²⁶Ne in the d5/2–s1/2–d3/2 shell model with a surface delta force, spin 2

²⁶Ne is modelled as two protons and eight neutrons outside an inert ¹⁶O core, in the finite basis of the orbits 0d5/2, 1s1/2 and 0d3/2 at ε = 0, 0.9 and 5.1 MeV. They interact only through the surface delta force −4πA δ(Ω₁₂), with all radial integrals set to 1 and A = 1 MeV for pairs of isospin 0 and 0.7 MeV for isospin 1. Bound E, the lowest of the 777 levels with spin I = 2.

Bounds are rounded outwards (lower ones down, upper ones up). Gaps come from the printed numbers.

Diagonal elements of the interaction V, in MeV:
d5/2–d5/2, J = 0…5: −2.10, −1.63, −0.48, −0.91, −0.20, −1.43
d5/2–s1/2, J = 2, 3: −0.80, −2.00 (T = 0) and −0.84, 0 (T = 1)
d5/2–d3/2, J = 1…4: −3.60, −1.43, −0.74, −1.43 (T = 0) and 0, −0.24, 0, −0.80 (T = 1)
s1/2–s1/2, J = 0, 1: −0.70, −1.00
s1/2–d3/2, J = 1, 2: −2.00, −1.20 (T = 0) and 0, −0.56 (T = 1)
d3/2–d3/2, J = 0…3: −1.40, −1.20, −0.28, −1.20
Between J = 0 pairs in d5/2, s1/2, d3/2, V ≈ [−2.10, −1.21, −1.71; −1.21, −0.70, −0.99; −1.71, −0.99, −1.40].

Average over all determinants of protons (d5/2)², neutrons (d5/2)⁶ (s1/2)². Pair counts times means of the unrounded V, isospin 0 then 1, are 7·(−1.286) + 21·(−0.420) for d5/2–d5/2, 2·(−1.500) + 14·(−0.350) for d5/2–s1/2 and 1·(−0.700) for s1/2–s1/2. With Σε = 1.8, this centroid, taken without regard to spin, is −24.62.

H is the sum over 45 pairs of V + (ε₁ + ε₂)/9, whose lowest eigenvalues, with their (J, T), are at least −5.605 (1, 0), −3.847 (0, 1), −3.287 (3, 0) and −2.952 (2, 0). So E ≥ 45·(−5.605) ≥ −252.23. By Yang's bound one pair state holds at most 10·16/(2·24) = 10/3 pairs, so filling the multiplets gives E ≥ 10·(−5.605) + 10·(−3.847) + (70/3)·(−3.287) + (5/3)·(−2.952) ≥ −176.14.

Minimizing ⟨H⟩ over two-body density matrices that obey necessary conditions gives a lower bound. Coupled to good angular momentum, the matrix has 63 entries, with ⟨I²⟩ = 6 (which fixes the spin only on average) and ⟨T²⟩ ≥ 12. D, Q and G require ⟨O†O⟩ ≥ 0 for O = aa, a†a† and a†a, and T1 and T2 require ⟨O†O + OO†⟩ ≥ 0 for a†a†a† and a†a†a, in blocks labelled by the rank and isospin of O. Where a row's optimum clearly violates a block not yet imposed, one is named. The last row gives up isospin averaging, to fix exactly Z = 2 valence protons.
conditions | blocks, largest size | E ≥ | gap | violated eigenvalue | time
D | 10, 5 | −111.89 | 2422% | G(1, 0): −5.0 | 40 ms
DQ | 20, 5 | −111.76 | 2418% | G(1, 0): −3.3 | 60 ms
DG | 22, 8 | −41.75 | 395% | Q(1, 0): −0.040 | 90 ms
DQG | 32, 8 | −41.70 | 394% | T2(3/2, 1/2): −0.25 | 0.1 s
+T1 | 45, 22 | −38.73 | 308% | T2(3/2, 1/2): −0.15 | 0.2 s
+T2 | 60, 66 | −33.43 | 155% | – | 1 s
+sharp Z | 64, 130 | −29.43 | 39% | – | 14 s
From above, diagonalization (3,456 states, 0.3 s) gives −28.08. So −29.43 ≤ E ≤ −28.08 MeV, with the lower bound from the +sharp Z row, whose own certificate isn't printed. Gaps to that upper bound are shares of 3.46 MeV, the trial state's gain below the centroid.

In the trial state, the DQG certificate's squares make up its gap of 13.62 MeV (G 74%, D 24%, Q 2%). Of its 12 G blocks, these matter most. Listed, from unrounded values, are the lowest eigenvalue at the DQ optimum, the MeV lost if the block is dropped, its squares' value in the trial state, and the main transitions in its leading square (where that is well determined).
block | eigenvalue | loss | value | transitions
(1, 0) | −3.33 | 8.9 | 0.46 | 70% d3/2→d5/2, 14% d3/2→d3/2, 10% s1/2→s1/2
(3, 0) | −1.52 | 7.0 | 1.39 | 28% s1/2→d5/2, 24% d5/2→s1/2, 22% d5/2→d5/2
(2, 1) | −0.48 | 4.5 | 4.64 | 25% d3/2→s1/2, 23% s1/2→d5/2, 17% d3/2→d5/2
(2, 0) | −2.31 | 3.8 | 1.07 | 56% d3/2→d5/2, 15% d3/2→s1/2, 8% d5/2→s1/2
(1, 1) | −1.08 | 1.2 | 2.45 | 51% d3/2→d5/2, 18% d5/2→d5/2, 14% d5/2→d3/2
(0, 0) | 0.64 | 0.011 | 0.04 | –

The orbits' occupations (uncertified), and the number of pairs in the fullest J = 0 isotriplet:
optimum | d5/2 | s1/2 | d3/2 | pairs
DQ | 4.79 | 2.17 | 3.04 | 20.57
DQG | 6.12 | 1.98 | 1.90 | 1.67
+T1 | 6.12 | 1.75 | 2.14 | 1.48
+T2 | 6.91 | 2.04 | 1.05 | 1.76
diagonalization | 7.21 | 2.09 | 0.70 | 1.44

With ⟨H⟩ ≤ −28.08 added, the last rung proves that the lowest state has, on average, 6.07 to 7.92 nucleons in d5/2, 1.21 to 3.03 in s1/2 and 0.10 to 1.69 in d3/2. So d5/2 holds at least 0.08 fewer than the 8 of simple filling.